Frustration among 13 commuting Pauli strings on six qubits

Each site has a spin ½ with Pauli matrices X, Y, Z, and a string is a product of these. Using the relations among its commuting terms, find the lowest eigenvalue E₀ of
  (a) H = −2X₁X₂ + 2Y₃Y₄ + X₅Z₆ − 2Y₁Z₂Y₃ − Z₁Y₂Y₃ − 2Z₁Y₂Y₄ − Y₃Y₅X₆ − 2Z₁Y₂Y₅X₆ + 2X₁Z₃X₄Z₆ − 2X₂Z₃X₄X₅ − X₂X₃Z₄X₅ + X₂Z₃X₄Z₆ − Y₃Y₄X₅Z₆
  (b) H = −2Z₁Z₂ + 2X₃Y₄ − 2X₅Z₆ − 2X₁Y₂X₃ − Y₁X₂X₃ − 2X₁Y₂Y₄ − X₃Y₅X₆ − Y₄Y₅X₆ + Y₄Z₅Y₆ + 2Z₁Z₂X₃Y₄ − X₁Y₂Y₅X₆ − Z₁Z₃Z₄Z₆ − 2Z₂Y₃X₄X₅
  (c) H = −3X₁X₂ − 2Y₃Y₄ − 3X₅Z₆ − Z₁Y₂Y₃ − 3Y₁Z₂Y₃ − 3Z₁Y₂Y₄ − Y₁Z₂Y₄ − 2Y₃Y₅X₆ − 3Y₃Z₅Y₆ + Y₄Z₅Y₆ − Y₄Y₅X₆ − 3Z₁Y₂Y₅X₆ − Y₃Y₄X₅Z₆
  (d) H = −3X₁Z₂ − 3Y₃X₄ − 3Z₅Y₆ − 2Z₁Y₂Y₃ − Y₁X₂X₄ − 2Y₃X₅Z₆ + Y₃Y₅X₆ − 3X₄X₅Z₆ − 2X₁Z₂Z₅Y₆ − Z₁Y₂Y₅X₆ − 3Z₂X₃Y₄Z₅ − Z₂Z₃Z₄Z₅ − 3Z₂Z₃Z₄Y₆

(a) Give each string the sign that H favours: g₁ = X₁X₂, g₂ = −Y₃Y₄, g₃ = −X₅Z₆, g₄ = Y₁Z₂Y₃, g₅ = Z₁Y₂Y₃, g₆ = Z₁Y₂Y₄, g₇ = Y₃Y₅X₆, g₈ = Z₁Y₂Y₅X₆, g₉ = −X₁Z₃X₄Z₆, g₁₀ = X₂Z₃X₄X₅, g₁₁ = X₂X₃Z₄X₅, g₁₂ = −X₂Z₃X₄Z₆, g₁₃ = Y₃Y₄X₅Z₆. With the projectors uₖ = (1 − gₖ)/2,
  H = −20 + 4u₁ + 4u₂ + 2u₃ + 4u₄ + 2u₅ + 4u₆ + 2u₇ + 4u₈ + 4u₉ + 4u₁₀ + 2u₁₁ + 2u₁₂ + 2u₁₃.

Where a product is −1, at least one factor is −1. Among the frustrated products are
  g₂g₅g₆ = (−Z₁Y₂Y₄)(Z₁Y₂Y₄) = −1, so u₂ + u₅ + u₆ ≥ 1
  g₁₁g₁₂g₁₃ = (−Y₃Y₄X₅Z₆)(Y₃Y₄X₅Z₆) = −1, so u₁₁ + u₁₂ + u₁₃ ≥ 1
  g₂g₆g₇g₈ = (−Z₁Y₂Y₃)(Y₃Y₅X₆)(Z₁Y₂Y₅X₆) = (−Z₁Y₂Y₅X₆)(Z₁Y₂Y₅X₆) = −1, so u₂ + u₆ + u₇ + u₈ ≥ 1
With weights 2, 2 and 2 they add up to 4u₂ + 2u₅ + 4u₆ + 2u₇ + 2u₈ + 2u₁₁ + 2u₁₂ + 2u₁₃ ≥ 6. No coefficient exceeds H's, so E₀ ≥ −20 + 6 = −14.

The strings g₁, g₂, g₃, g₄, g₇ and g₉ are independent, so some state has g₁ = g₂ = g₃ = g₄ = g₇ = g₉ = 1. In it
  g₅ = g₁g₄ = 1
  g₆ = −g₁g₂g₄ = −1
  g₈ = g₁g₄g₇ = 1
  g₁₀ = g₁g₃g₉ = 1
  g₁₁ = −g₁g₂g₃g₉ = −1
  g₁₂ = g₁g₉ = 1
  g₁₃ = g₂g₃ = 1
It pays for g₆ and g₁₁, and has energy −20 + 4 + 2 = −14. The bounds meet, so E₀ = −14.

(b) Let g₁ = Z₁Z₂, g₂ = −X₃Y₄, g₃ = X₅Z₆, g₄ = X₁Y₂X₃, g₅ = Y₁X₂X₃, g₆ = X₁Y₂Y₄, g₇ = X₃Y₅X₆, g₈ = Y₄Y₅X₆, g₉ = −Y₄Z₅Y₆, g₁₀ = −Z₁Z₂X₃Y₄, g₁₁ = X₁Y₂Y₅X₆, g₁₂ = Z₁Z₃Z₄Z₆, g₁₃ = Z₂Y₃X₄X₅. Then
  H = −20 + 4u₁ + 4u₂ + 4u₃ + 4u₄ + 2u₅ + 4u₆ + 2u₇ + 2u₈ + 2u₉ + 4u₁₀ + 2u₁₁ + 2u₁₂ + 4u₁₃.

Among the frustrated products are
  g₂g₄g₆ = (−X₁Y₂Y₄)(X₁Y₂Y₄) = −1, so u₂ + u₄ + u₆ ≥ 1
  g₂g₇g₈ = (−Y₄Y₅X₆)(Y₄Y₅X₆) = −1, so u₂ + u₇ + u₈ ≥ 1
  g₅g₆g₁₀ = (Z₁Z₂X₃Y₄)(−Z₁Z₂X₃Y₄) = −1, so u₅ + u₆ + u₁₀ ≥ 1
  g₃g₁₀g₁₂g₁₃ = (−Z₁Z₂X₃Y₄X₅Z₆)(Z₁Z₃Z₄Z₆)(Z₂Y₃X₄X₅) = (−Z₂Y₃X₄X₅)(Z₂Y₃X₄X₅) = −1, so u₃ + u₁₀ + u₁₂ + u₁₃ ≥ 1
With weights 2, 2, 2 and 2 they add up to 4u₂ + 2u₃ + 2u₄ + 2u₅ + 4u₆ + 2u₇ + 2u₈ + 4u₁₀ + 2u₁₂ + 2u₁₃ ≥ 8, so E₀ ≥ −20 + 8 = −12.

The strings g₁, g₂, g₃, g₄, g₇ and g₁₂ are independent, so some state has g₁ = g₃ = g₄ = g₇ = g₁₂ = 1, g₂ = −1. In it
  g₅ = g₁g₄ = 1
  g₆ = −g₂g₄ = 1
  g₈ = −g₂g₇ = 1
  g₉ = −g₂g₃g₇ = 1
  g₁₀ = g₁g₂ = −1
  g₁₁ = g₄g₇ = 1
  g₁₃ = −g₁g₂g₃g₁₂ = 1
It pays for g₂ and g₁₀, and has energy −20 + 4 + 4 = −12. The bounds meet, so E₀ = −12.

(c) Let g₁ = X₁X₂, g₂ = Y₃Y₄, g₃ = X₅Z₆, g₄ = Z₁Y₂Y₃, g₅ = Y₁Z₂Y₃, g₆ = Z₁Y₂Y₄, g₇ = Y₁Z₂Y₄, g₈ = Y₃Y₅X₆, g₉ = Y₃Z₅Y₆, g₁₀ = −Y₄Z₅Y₆, g₁₁ = Y₄Y₅X₆, g₁₂ = Z₁Y₂Y₅X₆, g₁₃ = Y₃Y₄X₅Z₆. Then
  H = −27 + 6u₁ + 4u₂ + 6u₃ + 2u₄ + 6u₅ + 6u₆ + 2u₇ + 4u₈ + 6u₉ + 2u₁₀ + 2u₁₁ + 6u₁₂ + 2u₁₃.

Among the frustrated products are
  g₂g₉g₁₀ = (Y₄Z₅Y₆)(−Y₄Z₅Y₆) = −1, so u₂ + u₉ + u₁₀ ≥ 1
  g₃g₈g₉ = (−Y₃Z₅Y₆)(Y₃Z₅Y₆) = −1, so u₃ + u₈ + u₉ ≥ 1
With weights 2 and 4 they add up to 2u₂ + 4u₃ + 4u₈ + 6u₉ + 2u₁₀ ≥ 6, so E₀ ≥ −27 + 6 = −21.

The strings g₁, g₂, g₃, g₄ and g₈ are independent, so some state has g₁ = g₂ = g₃ = g₄ = g₈ = 1. In it
  g₅ = g₁g₄ = 1
  g₆ = g₂g₄ = 1
  g₇ = g₁g₂g₄ = 1
  g₉ = −g₃g₈ = −1
  g₁₀ = g₂g₃g₈ = 1
  g₁₁ = g₂g₈ = 1
  g₁₂ = g₄g₈ = 1
  g₁₃ = g₂g₃ = 1
It pays for g₉, and has energy −27 + 6 = −21. The bounds meet, so E₀ = −21.

(d) Let g₁ = X₁Z₂, g₂ = Y₃X₄, g₃ = Z₅Y₆, g₄ = Z₁Y₂Y₃, g₅ = Y₁X₂X₄, g₆ = Y₃X₅Z₆, g₇ = −Y₃Y₅X₆, g₈ = X₄X₅Z₆, g₉ = X₁Z₂Z₅Y₆, g₁₀ = Z₁Y₂Y₅X₆, g₁₁ = Z₂X₃Y₄Z₅, g₁₂ = Z₂Z₃Z₄Z₅, g₁₃ = Z₂Z₃Z₄Y₆. Then
  H = −28 + 6u₁ + 6u₂ + 6u₃ + 4u₄ + 2u₅ + 4u₆ + 2u₇ + 6u₈ + 4u₉ + 2u₁₀ + 6u₁₁ + 2u₁₂ + 6u₁₃.

Among the frustrated products are
  g₄g₇g₁₀ = (−Z₁Y₂Y₅X₆)(Z₁Y₂Y₅X₆) = −1, so u₄ + u₇ + u₁₀ ≥ 1
  g₁g₂g₄g₅ = (X₁Z₂Y₃X₄)(Z₁Y₂Y₃)(Y₁X₂X₄) = (−Y₁X₂X₄)(Y₁X₂X₄) = −1, so u₁ + u₂ + u₄ + u₅ ≥ 1
With weights 2 and 2 they add up to 2u₁ + 2u₂ + 4u₄ + 2u₅ + 2u₇ + 2u₁₀ ≥ 4, so E₀ ≥ −28 + 4 = −24.

The strings g₁, g₂, g₃, g₄, g₆ and g₁₁ are independent, so some state has g₁ = g₂ = g₃ = g₄ = g₆ = g₁₁ = 1. In it
  g₅ = −g₁g₂g₄ = −1
  g₇ = g₃g₆ = 1
  g₈ = g₂g₆ = 1
  g₉ = g₁g₃ = 1
  g₁₀ = −g₃g₄g₆ = −1
  g₁₂ = g₂g₁₁ = 1
  g₁₃ = g₂g₃g₁₁ = 1
It pays for g₅ and g₁₀, and has energy −28 + 2 + 2 = −24. The bounds meet, so E₀ = −24.